Order of two Bloch levels at Γ in a body-centred cubic lattice with space group Ia3̄d

A particle in the infinite continuum has H = −∇² + V, with

V = −4 C₁ − 1.5 C₂
C₁ = sin 2x cos y sin z + cyclic
C₂ = cos 4x cos 2y − cos 4x cos 2z + cyclic

Lengths are in units of a/2π and energies of (2πħ/a)²/2m, for a cube of side a. Reciprocal vectors G = (h, j, l) have integer entries with h + j + l even, and |G|² = h² + j² + l².

At Bloch vector k = (0, 0, 0), sector A is odd under (x, y, z) → (−x, y, z + π), (−y + 3π/2, −x + π/2, z + π/2) and (−z + π/2, y + π/2, −x + 3π/2). Sector B is even under (x, y + π, −z), and odd under (−x, y, z + π) and (x + π/2, z + π/2, y + π/2). Bound their lowest levels, E_A and E_B, and Δ = E_B − E_A. “+ cyclic” adds the two images, under x → y → z → x, of all the terms before it in its sum.

Bounds are rounded outwards (lower ones down, upper ones up), and each term in a sum's upper bound is rounded up. Percentages and bounds on Δ come from the printed numbers.

Term by term V ≥ −(4×3 + 1.5×6) = −21, and subdividing the cell proves V ≥ v = −7.02.

Sector A has symmetrized waves of kinetic energy 2, 10, 12, …, of which ten are needed.

function | kinetic energy t | mean square
f₁ = sin(x + y) + sin(x − y) + cyclic | 2 | 3
f₂ = sin 3x cos y − cos 3x sin z + cyclic | 10 | 3/2
f₃ = sin 2x sin 2y sin 2z | 12 | 1/8
f₄ = cos 3x cos 2y sin z + sin 3x cos y cos 2z + cyclic | 14 | 3/4
f₅ = cos 4x sin y cos z + cyclic | 18 | 3/8
f₆ = sin(3x + 3y) + sin(3x − 3y) + cyclic | 18 | 3
f₇ = sin 5x cos y + cos 5x sin z + cyclic | 26 | 3/2
f₈ = cos 4x sin 3y cos z − cos 4x sin y cos 3z + cyclic | 26 | 3/4
f₉ = cos 5x cos 2y sin z − sin 5x cos y cos 2z + cyclic | 30 | 3/4
f₁₀ = sin 5x cos 3y − cos 5x sin 3z + cyclic | 34 | 3/2

C₁f₁ = (1/2) f₁ + (1/2) f₂ + (3/2) f₃ − (1/2) f₄
C₂f₁ = −(1/2) f₂ + f₄ − 2 f₅ − (1/2) f₆ + (1/2) f₇ + f₈ + f₉ + (1/2) f₁₀
Vf₁ = −2 f₁ − 1.25 f₂ − 6 f₃ + 0.5 f₄ + 3 f₅ + 0.75 f₆ − 0.75 f₇ − 1.5 f₈ − 1.5 f₉ − 0.75 f₁₀

So f₁ has energy θ = 2 − 2 = 0, and squared couplings (after normalization) w₂ = 1.25²/2 = 0.78125, w₃ = 6²/24 = 1.5, w₄ = 0.5²/4 = 0.0625, w₅ = 3²/8 = 1.125, w₆ = 0.75² = 0.5625, w₇ = 0.75²/2 = 0.28125, w₈ = 1.5²/4 = 0.5625, w₉ = 1.5²/4 = 0.5625 and w₁₀ = 0.75²/2 = 0.28125. W = V − v is nonnegative with mean 5.02 in f₁, so Cauchy–Schwarz gives W ≥ |Wf₁⟩⟨Wf₁|/⟨f₁, Wf₁⟩ (Aronszajn). This rank-one term lifts the lowest level of −∇² + v from −5.02 to at least E, for any E between that and the next level, 2.98, at which Σ w/(t + v − E) ≤ 5.02²/(E + 5.02) − 5.02. At E = −0.63 the left side is 0.78125/3.61 + 1.5/5.61 + 0.0625/7.61 + 1.6875/11.61 + 0.84375/19.61 + 0.5625/23.61 + 0.28125/27.61 ≤ 0.217 + 0.268 + 0.009 + 0.146 + 0.044 + 0.024 + 0.011 = 0.719 and the right is at least 0.72, so E_A ≥ −0.63. V averages 0 in f₃, so f₁ + u f₃ has energy (−0.5 u + 0.5 u²)/(1 + (1/24) u²), and u = 0.49 gives E_A ≤ −0.12.

Sector B starts at t = 2, 4, 6, …, of which 14 are needed.

function | t | mean square
g₁ = cos y sin z | 2 | 1/4
g₂ = sin 2x | 4 | 1/2
g₃ = cos x sin 2y cos z + sin x sin y sin 2z | 6 | 1/4
g₄ = sin 2x cos 2y − sin 2x cos 2z | 8 | 1/2
g₅ = cos 3y sin z − cos y sin 3z | 10 | 1/2
g₆ = sin 2x cos 2y cos 2z | 12 | 1/8
g₇ = cos 2x cos 3y sin z + cos 2x cos y sin 3z | 14 | 1/4
g₈ = sin x sin 3y sin 2z − cos x sin 2y cos 3z | 14 | 1/4
g₉ = cos 4x cos y sin z | 18 | 1/8
g₁₀ = cos 3y sin 3z | 18 | 1/4
g₁₁ = cos 4x cos 3y sin z − cos 4x cos y sin 3z | 26 | 1/4
g₁₂ = cos 5y sin z + cos y sin 5z | 26 | 1/2
g₁₃ = cos 2x cos 5y sin z − cos 2x cos y sin 5z | 30 | 1/4
g₁₄ = cos 5y sin 3z − cos 3y sin 5z | 34 | 1/2

C₁g₁ = (1/4) g₂ + (1/4) g₃ + (1/4) g₄ − (1/4) g₆ + (1/4) g₈
C₂g₁ = −(1/4) g₅ − (1/2) g₇ + g₉ + (1/2) g₁₀ + (1/2) g₁₁ − (1/4) g₁₂ − (1/2) g₁₃ + (1/4) g₁₄
Vg₁ = −g₂ − g₃ − g₄ + 0.375 g₅ + g₆ + 0.75 g₇ − g₈ − 1.5 g₉ − 0.75 g₁₀ − 0.75 g₁₁ + 0.375 g₁₂ + 0.75 g₁₃ − 0.375 g₁₄

Here θ = 2, and w₂ = 1²×2 = 2, w₃ = 1² = 1, w₄ = 1²×2 = 2, w₅ = 0.375²×2 = 0.28125, w₆ = 1²/2 = 0.5, w₇ = 0.75² = 0.5625, w₈ = 1² = 1, w₉ = 1.5²/2 = 1.125, w₁₀ = 0.75² = 0.5625, w₁₁ = 0.75² = 0.5625, w₁₂ = 0.375²×2 = 0.28125, w₁₃ = 0.75² = 0.5625 and w₁₄ = 0.375²×2 = 0.28125. Now W has mean 7.02, and E = −3.14 lies between −5.02 and −3.02. The sum is 2/0.12 + 1/2.12 + 2/4.12 + 0.28125/6.12 + 0.5/8.12 + 1.5625/10.12 + 1.6875/14.12 + 0.84375/22.12 + 0.5625/26.12 + 0.28125/30.12 ≤ 16.667 + 0.472 + 0.486 + 0.046 + 0.062 + 0.155 + 0.120 + 0.039 + 0.022 + 0.010 = 18.079, against 7.02²/1.88 − 7.02 ≥ 19.192, so E_B ≥ −3.14. V averages 0 in g₂, so g₁ + u g₂ has energy (2 − 4 u + 8 u²)/(1 + 2 u²), and u = 0.37 gives E_B ≤ 1.27.

So far −3.02 ≤ Δ ≤ 1.9, which leaves the order open. Now let P project on a sector's n functions of least kinetic energy, listed above or not. Ritz's upper bound ignores the rest. Schur's lower bound keeps the couplings to them, but lowers V to −7.02 among them. Aronszajn's lowers W = V + 7.02 ≥ 0 to WP(PWP)⁻¹PW, and also bounds the second level, which Temple's inequality needs.

sector | n | Ritz (upper) | Schur | Aronszajn | Temple | (upper − best lower)/splitting | time
A | 1 | 0.00 | −0.71 | −0.63 | −1.78 | 80% | 4 ms
A | 3 | −0.24 | −0.49 | −0.47 | −0.71 | 29% | 4 ms
A | 8 | −0.389 | −0.425 | −0.424 | −0.496 | 4.5% | 4 ms
A | 19 | −0.41625 | −0.41725 | −0.41722 | −0.42223 | 0.12% | 5 ms
A | 42 | −0.4171386 | −0.4171443 | −0.4171442 | −0.4171982 | 0.00071% | 8 ms
B | 1 | 2.00 | −3.50 | −3.14 | no bound | 656% | 2 ms
B | 3 | 0.76 | −0.36 | −0.16 | −54.98 | 117% | 2 ms
B | 9 | 0.46 | 0.33 | 0.34 | −0.33 | 15% | 3 ms
B | 20 | 0.400 | 0.359 | 0.361 | 0.039 | 5.0% | 4 ms
B | 44 | 0.36761 | 0.36676 | 0.36677 | 0.35320 | 0.11% | 8 ms
B | 99 | 0.366878 | 0.366851 | 0.366852 | 0.366146 | 0.0033% | 21 ms
B | 218 | 0.36685357 | 0.36685352 | 0.36685350 | 0.36685192 | 6.4×10⁻⁶% | 0.1 s

Hence 0.78399212 ≤ Δ ≤ 0.78399777, and A is lower. Among all the levels at this k (uncertified), E_A is band 2 and E_B is shared by bands 6 to 8.

First-order perturbation theory gives Δ = 2. Second order gives 0 − 0.78125/8 − 1.5/10 − 0.0625/12 − 1.6875/16 − 0.84375/24 − 0.5625/28 − 0.28125/32 ≈ −0.4224 for A, which is provably too low, by about 0.67% of |Δ|. For B it gives 2 − 2/2 − 1/4 − 2/6 − 0.28125/8 − 0.5/10 − 1.5625/12 − 1.6875/16 − 0.84375/24 − 0.5625/28 − 0.28125/32 ≈ 0.0318, which is provably too low, by about 43% of |Δ|.

Against E_B ≈ 0.3669, at n = 9 the Ritz value, 0.4537, is 0.0868 too high and the Schur bound, 0.3386, is 0.0283 too low. The omitted part of the state has mean kinetic energy 25 and mean potential −1.6 (uncertified), where the bound assumes −7.02. Giving every omitted function the least of their kinetic energies, 18, makes the Schur bound 0.2523, which multiplies its error by 4.0. Using the floor −21 instead makes the Schur bound −3.5403, which multiplies its error by 138.